Ground-state conditions on ⟨X⟩ for the transverse-field Ising ferromagnet on a bond-depleted simple cubic lattice, J = (−1, −1, −0.3, −1), h = 4

Spins 1/2 with Pauli matrices X, Y, Z sit on an infinite simple cubic lattice with 1/3 of its bonds removed. Its 3D cell has four sites (A1, A2, B1, B2), and A1(1,0,0) is A1 shifted by (1,0,0) cells. Each cell's eight bonds form four symmetry classes:
class 1, J₁ = −1: A1–A1(1,0,0), A2–A2(1,0,0) (making chains)
class 2, J₂ = −1: B1–B2, B1–B2(0,−1,0) (making chains)
class 3, J₃ = −0.3: A1–A2, A1–A2(0,1,0) (making chains)
class 4, J₄ = −1: A1–B2(0,0,1), A2–B1 (making dimers)
H = Σ J ZᵢZⱼ − h Σ Xᵢ counts each bond once, with h = 4. Bound x(A), the mean of ⟨X⟩ over the A sites, from both sides, for every periodic state that has the least energy per site, e.

Bounds and ranges are rounded outwards (lower ends down, upper ends up). Widths and percentages come from the printed numbers.

Let z₁, z₂, z₃, z₄ be the means of ⟨ZZ⟩ over each class and x(A), x(B) those of ⟨X⟩ over each letter's sites. Then e = −0.5 z₁ − 0.5 z₂ − 0.15 z₃ − 0.5 z₄ − 2x(A) − 2x(B). A ground state is stationary, ⟨[H, O]⟩ = 0 for any local O. It is also stable, ⟨P†[H, P]⟩ ≥ 0, as no local operator P can lower its energy (Bratteli–Kishimoto–Robinson). Both conditions are linear in the state, so they survive averaging over symmetries.

Call A1 site 0 and its neighbours A1(1,0,0), A1(−1,0,0), A2, A2(0,1,0), B2(0,0,1) sites 1 to 5. Then
  [H, Z₀]/2i = 4Y₀
  [H, Y₀]/2i = −4Z₀ + X₀Z₁ + X₀Z₂ + 0.3 X₀Z₃ + 0.3 X₀Z₄ + X₀Z₅
For P = aZ₀ + ibY₀, stability reads a²(4x(A)) + 2ab(4) + b²(4x(A) + 2z₁ + 0.6 z₃ + z₄) ≥ 0 for all real a and b. So x(A) > 0 and, since |⟨ZZ⟩| ≤ 1, the determinant gives 4x(A)² + 3.6 x(A) ≥ 4. That alone proves x(A) ≥ 0.646.
Stationarity of Y₀Z₁, with equivalent strings merged, is
  x(A) + 4⟨Y₀Y₁⟩ − 4z₁ + ⟨X₀Z₁Z₂⟩ + 0.6 ⟨X₀Z₁Z₃⟩ + ⟨X₀Z₁Z₅⟩ = 0.

Any state bounds e from above. These repeat a unit along the given cell vectors, perhaps with commuting or disjoint gates on top, so that interval arithmetic can evaluate them on the infinite lattice.
optimized unit | repeated by | e ≤
four unentangled spins | (1,0,0) (0,1,0) (0,0,1) | −4 + 10⁻⁶
four spins with 8 commuting gates exp(−iθSᶻSᶻ), one a bond, in local axes | (1,0,0) (0,1,0) (0,0,1) | −4.0939
one 16-site cluster | (3,0,−1) (1,0,1) (0,1,0) | −4.0707
one 16-site cluster joined by four 4-site gates | (2,1,−1) (1,0,1) (1,−1,0) | −4.0945

The matrix ⟨P†Q⟩ over any list of operators is positive semidefinite in every state. A ground state averaged over symmetries keeps its energy, so entries can be equated under translations and 8 point operations, and many vanish or coincide by spin symmetries and time reversal. Optimizing over the remaining entries, or moments, is a semidefinite program, whose dual certificate is verified in interval arithmetic. Lists are centred on A1 and B1, with 1 included, and reach is the sum of an operator's sites' distances from the centre, in bonds. This positivity uses X, Y, Z to reach 3 (147+99); H's own bond strings to reach 3 (23+11); other Pauli strings on bonds to reach 1 (40+24). Stability uses X, Y, Z to reach 1 (18+12); bond strings to reach 1 (45+27). The equations come from those short products O of two listed operators whose commutator needs no new moment. Each row minimizes and maximizes x(A), and also e where no trial energy is assumed.
row | constraints | moments | equations | x(A) | width, of the possible 2 | e | seconds for x(A)
1 | positivity, and e at most the unentangled state's | 1108 | 0 | 0.835 to 1.000 | 8.3% | ≥ −4.0987 | 2
2 | positivity, and e at most the best trial state's | 1108 | 0 | 0.956 to 0.986 | 1.5% | ≥ −4.0987 | 2
3 | positivity and stationarity, with no trial state | 1108 | 35 | −0.976 to 0.976 | 98% | −4.0987 to 4.0987 | 3
4 | row 3, and stability for P on one site | 1108 | 35 | 0.918 to 0.976 | 2.9% | −4.0987 to −4.0033 | 2
5 | row 3, and stability for sums of one-site operators | 1108 | 35 | 0.964 to 0.975 | 0.55% | −4.0987 to −4.0871 | 2
6 | row 5, with bond strings in those sums | 1273 | 68 | 0.970 to 0.975 | 0.25% | −4.0986 to −4.0954 | 4
7 | row 6 without stationarity | 1273 | 0 | 0.966 to 0.977 | 0.55% | −4.0987 to −4.0951 | 4
8 | row 6, and e at most the best trial state's | 1273 | 68 | 0.970 to 0.975 | 0.25% | ≥ −4.0986 | 4
9 | row 8 with longer lists | 3472 | 252 | 0.972 to 0.975 | 0.15% | ≥ −4.0985 | 52

Row 9 takes H's own bond strings to reach 5 (63+39); other Pauli strings on bonds to reach 3 (184+88) for positivity and X, Y, Z to reach 2 (60+36) for stability. The trial energy alone (row 2) leaves a window of 0.03, stability and stationarity alone (row 6) leave 0.005, and together (row 8) they leave 0.005. With no wavefunction at all, the conditions prove e ≤ −4.0954, which beats every trial state here.

The rows' certificates aren't printed. Row 9 gives the best lower bound on e, and row 6 the best upper one. So −4.0985 ≤ e ≤ −4.0954, which is 0.0954 to 0.0985 below the unentangled state's −4. Quantum Monte Carlo on 1440 sites at temperature 1/10 gives an uncertified −4.0995 ± 0.0011, which is 0.001 below the lower bound, but within its error of it.
The result is 0.972 ≤ x(A) ≤ 0.975, from row 9. The unentangled state has 1.000, which is ruled out, and the best trial state has 0.976, which is ruled out. Row 8 also bounds other symmetry-averaged means:
mean | proved range
z₁ | 0.125 to 0.135
z₂ | 0.125 to 0.132
z₃ | 0.036 to 0.051
ZZ on A1–B1 (2 steps apart) | −0.001 to 0.019
ZZ on A1–A2(1,0,0) (2 steps apart) | 0.007 to 0.027
ZZ on A1–B2 (3 steps apart) | −0.016 to 0.024

At other fields, row 6 needs no trial state to give:
h | x(A) | e | width of e's range, relative to its lower end
1 | 0.283 to 0.840 | −1.8059 to −1.2289 | 32%
2 | 0.605 to 0.916 | −2.2973 to −2.1683 | 5.6%
3 | 0.914 to 0.957 | −3.1358 to −3.1235 | 0.39%
5 | 0.982 to 0.984 | −5.0782 to −5.0769 | 0.026%
6 | 0.988 to 0.989 | −6.0649 to −6.0642 | 0.012%
8 | 0.993 to 0.994 | −8.0485 to −8.0482 | 0.0037%